Moment bounds for a tetrahedron of two-orbital ions with seven electrons

The cluster has eight orbitals and seven electrons, with model parameters in eV:
- ions A, B, C and D: orbitals a and b at ε = 0; U = 5, J = 0.8
Each atom has Σ εᵢnᵢ + U Σ nᵢ↑nᵢ↓, plus Kanamori's (U − 5J/2)nᵢnⱼ − 2J Sᵢ·Sⱼ + J(c†ᵢ↑c†ᵢ↓cⱼ↓cⱼ↑ + h.c.) for each pair of its orbitals. The hopping −t Σσ (c†ᵢσ cⱼσ + h.c.) has t = 0.6 for A(a)–B(a), B(a)–C(a), C(a)–D(a), A(a)–D(a), A(a)–C(a) and B(a)–D(a).

E(S) is this finite model's lowest energy with total spin S, measured from 7.8 eV, the rounded minimum without hopping. Do high-degree operators on single atoms or bilinears between atoms give the better lower bound?

Bounds are rounded outwards (lower ones down, upper ones up, after a tiny safety margin that can shift even round values). Gaps and percentages come from the printed numbers.

Writing n(s) for n electrons with spin s, the interacting atoms have these lowest energies at and near their fillings:
- A, B, C and D: 0(0) at 0; 1(1/2) at 0; 2(0) at 4.2; 2(1) at 2.6; 3(1/2) at 11

Without hopping, a lowest state has 1(1/2) on A, 2(1) on B, 2(1) on C and 2(1) on D, at 2.6 + 2.6 + 2.6. With it, numerical eigenvectors give E(1/2) ≤ −1.5493, E(3/2) ≤ −1.4927, E(5/2) ≤ −1.3895 and E(7/2) ≤ −0.5999. For certified lower bounds we minimize ⟨H⟩ over symmetric moments that make ⟨X†Y⟩ positive semidefinite for X and Y in one list for the whole cluster, in a state annihilated by Σnᵢ − 7, by the total Sᶻ − S and S⁺, and by operators that lead to an impossible sector. The list always has 1, c, c† and the bilinears within each atom.

One route adds the bilinears between atoms, which gives the D, Q and G conditions. The other makes each interacting atom's density matrix positive, and adds the spin-½ parts of its cubic operators c†cc and quintic ones c†c†ccc, with adjoints, in which just one orbital, a hopping one, appears an odd number of times. For example, with A's orbitals numbered in order, the commutator of c₁↑ with that atom's energy is 5n₁↓c₁↑ + 2.6n₂↑c₁↑ + 3.4n₂↓c₁↑ − 0.8S⁻₂c₁↓ + 0.8c†₁↓c₂↓c₂↑. Spin dressing adds Sᶻc↑ + S⁻c↓, with an ion's spin and another atom's hopping electron.

constraints | moments for each S | seconds | E(1/2) ≥ | E(3/2) ≥ | E(5/2) ≥ | gap/|E(1/2)|
atomic density matrices | 35, 35, 35 | 0.3 | −3.001 | −3.001 | −2.443 | 94%
those + cubic | 63, 63, 63 | 0.5 | −1.855 | −1.805 | −1.597 | 20%
those + cubic + quintic | 123, 123, 123 | 1.0 | −1.845 | −1.794 | −1.586 | 19%
DQG | 53, 53, 53 | 0.9 | −2.291 | −2.158 | −1.721 | 48%
DQG + atomic density matrices | 58, 58, 58 | 0.9 | −2.081 | −1.974 | −1.563 | 34%
both routes | 138, 138, 138 | 1.9 | −1.651 | −1.599 | −1.4084 | 6.6%
both + spin dressing | 180, 180, 180 | 3.1 | −1.6007 | −1.5486 | −1.3975 | 3.3%

For the doublet, which hopping takes down to −1.55 eV, DQG leaves 2.5 times the gap that the atomic route does. The trial states put the quartet 56.6 meV above the doublet, and the table proves at least 0.7 meV. These are some uncertified optimal moments for S = 1/2, each rounded on its own, where a hop is Σσ (c†c + h.c.).

mean of | first row | with cubic | DQG | last row | trial state, symmetrized
electrons in A(a) | 0.750 | 0.750 | 0.790 | 0.750 | 0.750
electrons in A(b) | 1.000 | 1.000 | 0.960 | 1.000 | 1.000
spin squared on A | 1.688 | 1.591 | 1.631 | 1.607 | 1.609
hop A(a)–B(a) | 0.833 | 0.694 | 0.553 | 0.585 | 0.576
spin product of A and B | −0.500 | −0.468 | −0.481 | −0.473 | −0.474

Scaling every hopping changes the comparison as follows.

S | factor | E(S) ≤ | with cubic | gap | DQG | gap
1/2 | 0.25 | −0.2725 | −0.3035 | 11% | −1.114 | 309%
1/2 | 0.5 | −0.6296 | −0.732 | 16% | −1.423 | 126%
1/2 | 2 | −3.9078 | −4.584 | 17% | −4.583 | 17%
1/2 | 4 | −9.3905 | −10.450 | 11% | −10.205 | 8.7%
3/2 | 0.25 | −0.2645 | −0.3002 | 13% | −1.079 | 308%
3/2 | 0.5 | −0.6045 | −0.713 | 18% | −1.364 | 126%
3/2 | 2 | −3.8258 | −4.505 | 18% | −4.415 | 15%
3/2 | 4 | −9.3210 | −10.343 | 11% | −10.029 | 7.6%
5/2 | 0.25 | −0.2513 | −0.2863 | 14% | −1.007 | 301%
5/2 | 0.5 | −0.5623 | −0.6563 | 17% | −1.160 | 106%
5/2 | 2 | −3.6902 | −3.927 | 6.4% | −3.7749 | 2.3%
5/2 | 4 | −9.2187 | −9.374 | 1.7% | −9.2207 | 0.022%